Enclosing the natural occupation numbers of cyclobutanone

Cyclobutanone, C₄H₆O, has the SMILES O=C1CCC1, whose order numbers its heavy atoms. The conformer taken has these (x, y, z) in Å and their images under x → −x: O1 (0, 0, −2.36), C2 (0, 0.05, −1.16), C3 (−1.11, 0.06, −0.09), C4 (0, −0.17, 0.98), H on C3 (−1.88, −0.71, −0.21), H on C3 (−1.60, 1.03, −0.03), H on C4 (0, 0.54, 1.82), H on C4 (0, −1.18, 1.38). Ĥ is the Coulomb Hamiltonian of 26 electrons (12 more are frozen) in 15 orbitals: 6a′² 2a″² 7a′² 8a′² 9a′² 10a′² 3a″² 4a″² 11a′² 12a′² 5a″² 13a′² 6a″² of Hartree–Fock (RHF) in cc-pVDZ, and the lowest 2 of the 12 virtual combinations closest to the STO-3G space. Its rounded integrals define a finite-basis problem, not the continuum one. Energies are in mEh, with totals counted from E(RHF) = −229.813 Eh. The Fock levels are 6a′ −1134 (24% on C4), 2a″ −933 (30% on H), 7a′ −866 (35% on C4), 8a′ −727 (31% on H), 9a′ −665 (35% on O1), 10a′ −661, 3a″ −613 (40% on O1), 4a″ −564 (47% on H), 11a′ −539 (29% on O1), 12a′ −504 (32% on C4), 5a″ −485 (37% on C4), 13a′ −477 (35% on O1), 6a″ −393 (49% on O1), 14a′ 238 (58% on C2) and 15a′ 480. Percentages are uncertified weights of orbitals on atoms (all H together) and, below, of vectors in excitations i → a of the RHF determinant (only the largest are listed).

ψ is the lowest of 2150 ¹A′ states (in Cs), and n₁ ≥ … ≥ n₁₅ are the eigenvalues of its spin-summed one-electron density matrix. Given sharp floors L under its energy and β under the next level, bound them from the energies E and occupations of trial states φ: the normalized Møller–Plesset wavefunctions through a given order. Bounds are rounded outwards. Widths are taken from the printed bounds; other table entries, intermediate steps and diagnostics use unrounded values.

As an exception, sums of occupations come from their rounded bounds. The margin (±) from Weyl's inequality is rounded up.

The second ¹A′ level (59% 12a′ → 14a′), rounded down, is β = 361. A verified Cholesky factorization of Ĥ − β plus a rank-one term proves that only ψ lies below it (this step needs the whole matrix, and is not timed below). A converged Temple bound gives L ≈ −35.1714. By Eckart, the angle between φ and ψ has sin²θ ≤ (E − L)/(β − L). Half of any orbital's occupation is a probability, sin²α, and no measurement separates two states by more than their angle, so α moves by at most θ. By min–max this holds for each n_k.

Order 2 lies 0.90651 above L, so θ ≤ arcsin √(0.90651/396.171) ≈ 0.04786. Its n₁₄ = 0.0383 has α = 0.1388, so ψ's lies between 2 sin²(0.1388 − θ) and 2 sin²(0.1388 + θ), in [0.016, 0.069]. Its n₁₃ = 1.9654 has α = 1.4389, so ψ's lies between 2 sin²(1.4389 − θ) and 2 sin²(1.4389 + θ), in [1.936, 1.986]. Weyl's inequality with the trace distance gives only n₁₄ = 0.0383 ± 0.0957, which does not even prove it positive. The last column divides by the uncertified true n₁₄ = 0.0539.
φ | dimension | ms to find φ | E − L | θ ≤ | true θ (uncertified) | n₁₃ of φ | of ψ | n₁₄ of φ | of ψ | width/n₁₄
RHF | 1 | <0.1 | 35.2 | 0.303 | 0.18 | 2 | [1.822, 2] | 0 | [0, 0.178] | 3.3
order 1 | 208 | 3 | 4.87 | 0.112 | 0.079 | 1.9817 | [1.915, 2] | 0.0210 | [0, 0.091] | 1.7
order 2 | 2150 | 6 | 0.907 | 0.0479 | 0.036 | 1.9654 | [1.936, 1.986] | 0.0383 | [0.016, 0.069] | 0.98
order 3 | 2150 | 9 | 0.173 | 0.0210 | 0.016 | 1.9569 | [1.943, 1.969] | 0.0470 | [0.035, 0.061] | 0.48
order 4 | 2150 | 12 | 0.0315 | 0.00892 | 0.0068 | 1.9529 | [1.947, 1.959] | 0.0510 | [0.045, 0.057] | 0.22
order 6 | 2150 | 18 | 0.000800 | 0.00143 | 0.0010 | 1.9503 | [1.9494, 1.9513] | 0.0535 | [0.0525, 0.0544] | 0.035

With order 6's θ ≤ 0.00143, the largest occupations are:
occupation | φ's natural orbital | in φ | α | in ψ
n₁ | 63% 7a′ | 2.0000 | 1.5693 | [1.999982, 2]
n₂ | 42% 11a′ | 2.0000 | 1.5670 | [1.999945, 1.999989]
n₃ | 76% 5a″ | 1.9999 | 1.5638 | [1.999858, 1.999938]
n₄ | 43% 3a″ | 1.9999 | 1.5627 | [1.999818, 1.999911]
n₅ | 51% 6a′ | 1.9998 | 1.5615 | [1.99977, 1.99988]
n₆ | 73% 2a″ | 1.9998 | 1.5615 | [1.99976, 1.99988]
n₇ | 89% 4a″ | 1.9998 | 1.5604 | [1.99972, 1.99984]
n₈ | 59% 9a′ | 1.9994 | 1.5534 | [1.99928, 1.99949]
n₉ | 54% 10a′ | 1.9992 | 1.5509 | [1.99908, 1.99932]
n₁₀ | 38% 12a′ | 1.9983 | 1.5419 | [1.99816, 1.99850]
n₁₁ | 50% 6a″ | 1.9959 | 1.5254 | [1.99562, 1.99614]

The weak occupations, from n₁₄ on and including those not shown, add up to [0.0628, 0.0656], while 26 less the others gives [0.0620, 0.0665]. Between 0.02 and 1.98, a common rule for choosing active orbitals, lie n₁₃ to n₁₄, and provably no others. Lowering L by 0.1 would widen n₁₄ to [0.043, 0.065], by 1 to [0.025, 0.091] and by 10 to [0, 0.201].

Varying O1–C2 (moving its two sides rigidly), with new orbitals, order 6 gives:
O1–C2 | E − L | β − L | θ ≤ | n₁₃ of φ | of ψ | n₁₄ of φ | of ψ
1.00 Å | 0.000111 | 523 | 0.000460 | 1.9779 (10a′) | [1.97767, 1.97806] | 0.0252 (14a′) | [0.02502, 0.02544]
1.20 Å | 0.000800 | 396 | 0.00143 | 1.9503 (13a′) | [1.9494, 1.9513] | 0.0535 (14a′) | [0.0525, 0.0544]
1.40 Å | 0.00388 | 295 | 0.00364 | 1.9199 (13a′) | [1.9169, 1.9227] | 0.0846 (14a′) | [0.0817, 0.0876]
1.60 Å | 0.0548 | 228 | 0.0156 | 1.8933 (13a′) | [1.878, 1.907] | 0.1108 (14a′) | [0.097, 0.126]
1.90 Å | 10.7 | 118 | 0.308 | 1.9001 (13a′) | [1.484, 2] | 0.1071 (15a′) | [0, 0.530]

So n₁₄ rises at each step up to 1.60 Å.